Closed-form bounds for a benzenoid C₃₁H₁₇ radical of eight rings in the Hubbard model

The molecule is C₃₁H₁₇, with the SMILES [CH]1C=Cc2cccc3c2c1cc1cc2c4cccc5cccc(c6cccc(c13)c62)c54. Its 31 carbons, numbered in that order, have one π orbital each, and the 38 bonds are 1–2–…–29, 1–10, 4–9, 8–29, 12–29, 14–30, 15–31, 19–31, 23–31, 24–30 and 28–30. The Hamiltonian is H = −t Σ hᵢⱼ + U Σ nᵢ↑nᵢ↓, where hᵢⱼ = Σσ (c†ᵢσ cⱼσ + h.c.) hops along a bond. Here t = 1 and U = 6, so energies are in units of t.

We bracket E₀, the lowest energy of this finite lattice model with 31 π electrons, from the bond graph and its spectrum. Working figures are rounded, while bounds come from interval arithmetic.

Bounds are rounded outwards (lower ones down, upper ones up), and working figures to the nearest. Gaps and percentages come from the printed bounds.

The graph is bipartite, with the 16 atoms 1, 3, 5, 7, 9, 11, 13, 15, 17, 19, 21, 23, 25, 27, 29 and 30 on one sublattice and 15 on the other, so by Lieb's theorem the ground state has spin 1/2. Its adjacency matrix A has one zero eigenvalue, and the others are ±x, where y = x² solves y¹⁵ − 38y¹⁴ + 644y¹³ − … − 3420 = 0. So x = 2.64361, 2.46374, 2.17427, 1.92597, 1.76317, 1.73205, 1.56157, 1.34463, 1.17213, 1 (four times), 0.80634 and 0.35379. Dropping the repulsion gives E₀ ≥ −2Σx ≥ −43.883.

At half filling the repulsion equals 3Σ(nᵢ − 1)². Shared equally among each atom's bonds, it leaves 38 dimers, whose lowest states are singlets at w/2 − √(w²/4 + 4), with w the mean of 6/degree over the two ends.

degrees | bonds | w | energy ≥
2 and 2 | 10 | 3 | −1.0000
2 and 3 | 14 | 5/2 | −1.1085
3 and 3 | 14 | 2 | −1.2361

These add up to −42.8244. Give each atom all of its repulsion and half of each hop. Its d neighbours act as one orbital with hopping √d/2, so that star's lowest energy is 1.5 − √(2.25 + d). With 17 of degree 2 and 14 of degree 3, E₀ ≥ −17×0.5616 − 14×0.7913 = −20.6254.

Langer and Mattis's bound splits H − 46.5 by spin, into two copies of Tσ + 1.5Σsᵢ(nᵢσ − ½), where Tσ is one spin's hopping and sᵢ = 2nᵢ,−σ − 1 = ±1 is conserved. With s the diagonal matrix of those signs, each is at least −½tr√(A² + 2.25 − 1.5(As + sA)). Changing sign on one sublattice reverses only the last term, so by concavity it can be dropped:
E₀ ≥ 46.5 − tr√(A² + 2.25) ≈ 46.5 − 2(3.03952 + 2.88444 + 2.64149 + 2.44118 + 2.31490 + 2.29129 + 2.16529 + 2.01446 + 1.90365 + 4×1.80278 + 1.70299 + 1.54116) − 1.5 = −19.30298, and the certified bound is E₀ ≥ −19.303.

For upper bounds, let the two spins fill the negative levels of −A with opposite staggered potentials ±Δ. At Δ = 2.6, with ω = √(x² + Δ²), each eigenvalue ±x contributes −x²/ω to the hopping energy and Δ/ω to the total staggered moment.

x | eigenvalues | ω | x²/ω | Δ/ω
2.64361 | 2 | 3.70792 | 1.88480 | 0.70120
2.46374 | 2 | 3.58190 | 1.69464 | 0.72587
2.17427 | 2 | 3.38931 | 1.39481 | 0.76712
1.92597 | 2 | 3.23564 | 1.14641 | 0.80355
1.76317 | 2 | 3.14146 | 0.98959 | 0.82764
1.73205 | 2 | 3.12410 | 0.96028 | 0.83224
1.56157 | 2 | 3.03290 | 0.80402 | 0.85727
1.34463 | 2 | 2.92712 | 0.61768 | 0.88825
1.17213 | 2 | 2.85200 | 0.48173 | 0.91164
1.00000 | 8 | 2.78568 | 0.35898 | 0.93334
0.80634 | 2 | 2.72217 | 0.23885 | 0.95512
0.35379 | 2 | 2.62396 | 0.04770 | 0.99087
0.00000 | 1 | 2.60000 | 0.00000 | 1.00000

The hopping energy is −23.39286, and the moment per atom is m = 0.870589. Each atom's double occupancy is (1 − mᵢ²)/4, and uneven moments only lower the total, so this spin-density wave's repulsion is at most 46.5(1 − m²) ≈ 11.25648, and E₀ ≤ −12.136. A self-consistent unrestricted determinant reaches −12.159, with |n↑ − n↓| = 0.89 (1, 2, 3, 5, 6, 7, 11, 13, 16, 17, 18, 20, 21, 22, 25, 26, 27), 0.85 (9, 29, 30, 31) and 0.84 (4, 8, 10, 12, 14, 15, 19, 23, 24, 28) on the atoms in brackets.

A product of singlets puts the six-electron ground state on the hexagons {1, 2, 3, 4, 9, 10}, {12, 13, 14, 28, 29, 30} and {15, 16, 17, 18, 19, 31} (at most −2.6485 each) and the two-electron one on 5–6, 7–8, 20–21, 22–23, 24–25 and 26–27 (3 − √13 = −0.60555 each), and leaves one electron on atom 11. The other 14 bonds average to zero, so E₀ ≤ −11.578.

With the unrestricted determinant, −19.303 ≤ E₀ ≤ −12.159, a gap of 59% of that state's binding energy from separate atoms. The ground state is also a trial state at any other U′, with energy E₀ + (U′ − 6)D, where D = Σ⟨nᵢ↑nᵢ↓⟩. Langer and Mattis's bound is −31.886 at U′ = 2 and −7.317 at U′ = 20, so (−7.317 + 12.159)/14 ≤ D ≤ (−12.159 + 31.886)/4. The mean double occupancy D/31 therefore lies between 0.011 and 0.160.